Temple and Lehmann bounds for a sum of two powers in the p wave

In the continuum in three dimensions, H = −∇² + V(r) (ħ = 1, mass ½), with V(r) = r² + 4r^(3/2). Bound the lowest level E with ℓ = 1, using N-term polynomials in r times r² e^(−2.5r) or in r² times r² e^(−r²) as reduced radial functions. Errors are relative to the kinetic energy.

Bounds are rounded outwards (lower ones down, upper ones up), and Temple's parameter ρ is rounded down. Errors and the gap come from the printed numbers.

Temple's bound, E ≥ ⟨H⟩ − σ²/(ρ − ⟨H⟩) with σ² = ⟨H²⟩ − ⟨H⟩², follows from (H − E)(H − ρ) ≥ 0. It needs a ρ above ⟨H⟩ and no higher than the rest of this sector's spectrum. Interval arithmetic shows V + 2/r² ≥ 73.1653 + 0.11006784/sinh²(0.24r) − 72.167616 sech²(0.24r). That Pöschl–Teller potential, a constant plus α²s(s − 1)/sinh²(αr) − α²b(b + 1) sech²(αr) with α = 0.24, s = 1.97 and b = 34.9, adds −α²(b − s − 2n)² to that constant for n nodes. It therefore has its second level at 73.1653 − (0.24·30.93)² ≈ 18.061, so take ρ = 18. For reference, node counting gives 10.80159965 < E < 10.80159967, with a kinetic energy near 4.81. The tables give the N-term Ritz upper bound, that state's variance and Temple bound, and Lehmann's lower bound. Brackets give errors from the middle of the node count's interval.

For u = r² e^(−2.5r), Hu/u = 10/r − 6.25 + 4r^(3/2) + r². ⟨1/r⟩ = 5/4 = 1.25, ⟨r^(3/2)⟩ = 693√5 √π/2560 ≈ 1.072885 and ⟨r²⟩ = 6/5 = 1.2, so ⟨H⟩ ≈ 11.7415. The square is 100/r² − 125/r + 39.0625 + 80√r + 20r − 50r^(3/2) − 12.5r² + 16r³ + 8r^(7/2) + r⁴, so ⟨H²⟩ ≈ 208.3333 − 156.2500 + 39.0625 + 78.0280 + 20.0000 − 53.6443 − 15.0000 + 26.8800 + 16.7370 + 2.6880 ≈ 166.83 and σ² ≈ 28.97. Temple subtracts 28.97/6.258 ≈ 4.629.
With u normalized and ru added, the matrices of 1, H and H² are S ≈ [[1, 1], [1, 1.2]], H ≈ [[11.7415, 11.009], [11.009, 14.5565]] and G ≈ [[166.835, 121.474], [121.474, 194.492]]. From the unrounded entries, Ritz's equation is λ² − 33.1417λ + 248.588 ≈ 0. Lehmann's bound, the best Temple bound in the span, is the root below ρ of det(G − ρH − λ(H − ρS)), here λ² − 70.1330λ + 599.946 ≈ 0.
N | Ritz | its σ² | its Temple bound | Lehmann
1 | 11.75 (20%) | 29.0 | 7.11 (77%) | 7.11 (77%)
2 | 11.472 (14%) | 13.93 | 9.33 (31%) | 9.97 (17%)
3 | 10.879 (1.6%) | 2.89 | 10.47 (6.9%) | 10.63 (3.6%)
4 | 10.863 (1.3%) | 3.84 | 10.32 (10%) | 10.63 (3.6%)
6 | 10.8049 (0.069%) | 0.256 | 10.769 (0.68%) | 10.787 (0.30%)
8 | 10.8030 (0.029%) | 0.123 | 10.785 (0.35%) | 10.7968 (0.10%)
At N = 8 (0.1 s), the Ritz state's innermost 1% of probability carries 45% of σ², and its outermost 1% carries 40%.

For u = r² e^(−r²), Hu/u = 10 + 4r^(3/2) − 3r². ⟨r^(3/2)⟩ ≈ 1.1402627 and ⟨r²⟩ = 5/4 = 1.25, so ⟨H⟩ ≈ 10.811051. The square is 100 + 80r^(3/2) − 60r² + 16r³ − 24r^(7/2) + 9r⁴, so ⟨H²⟩ ≈ 100.00000 + 91.22102 − 75.00000 + 25.53231 − 44.47025 + 19.68750 ≈ 116.97058 and σ² ≈ 0.09176. Temple subtracts 0.09176/7.189 ≈ 0.01276.
Adding r²u gives S ≈ [[1, 1.25], [1.25, 2.1875]], H ≈ [[10.8111, 13.3492], [13.3492, 27.8593]] and G ≈ [[116.971, 141.53], [141.53, 378.616]]. From the unrounded entries, Ritz's equation is λ² − 29.016653λ + 196.77834 ≈ 0. Lehmann's is λ² − 31.847039λ + 227.29384 ≈ 0.
N | Ritz | its σ² | its Temple bound | Lehmann
1 | 10.81106 (0.20%) | 0.0918 | 10.7982 (0.071%) | 10.7982 (0.071%)
2 | 10.8052 (0.075%) | 0.0554 | 10.7974 (0.087%) | 10.7986 (0.062%)
3 | 10.80173 (0.0027%) | 0.00363 | 10.80122 (0.0079%) | 10.80127 (0.0069%)
4 | 10.801652 (0.0011%) | 0.00180 | 10.80140 (0.0042%) | 10.80140 (0.0042%)
6 | 10.8016053 (0.00012%) | 0.000304 | 10.801563 (0.00076%) | 10.801563 (0.00076%)
8 | 10.8016009 (0.000026%) | 0.0000897 | 10.801588 (0.00024%) | 10.801588 (0.00024%)
At N = 8 (0.1 s), the Ritz state's innermost 1% of probability carries 46% of σ², and its outermost 1% carries 13%. The node count's ρ = 18.13 would take Lehmann's bound to 10.8015898 (0.00020%).

With ρ = 18, the tables give at best 10.801588 ≤ E ≤ 10.8016009, a gap of 0.00027%.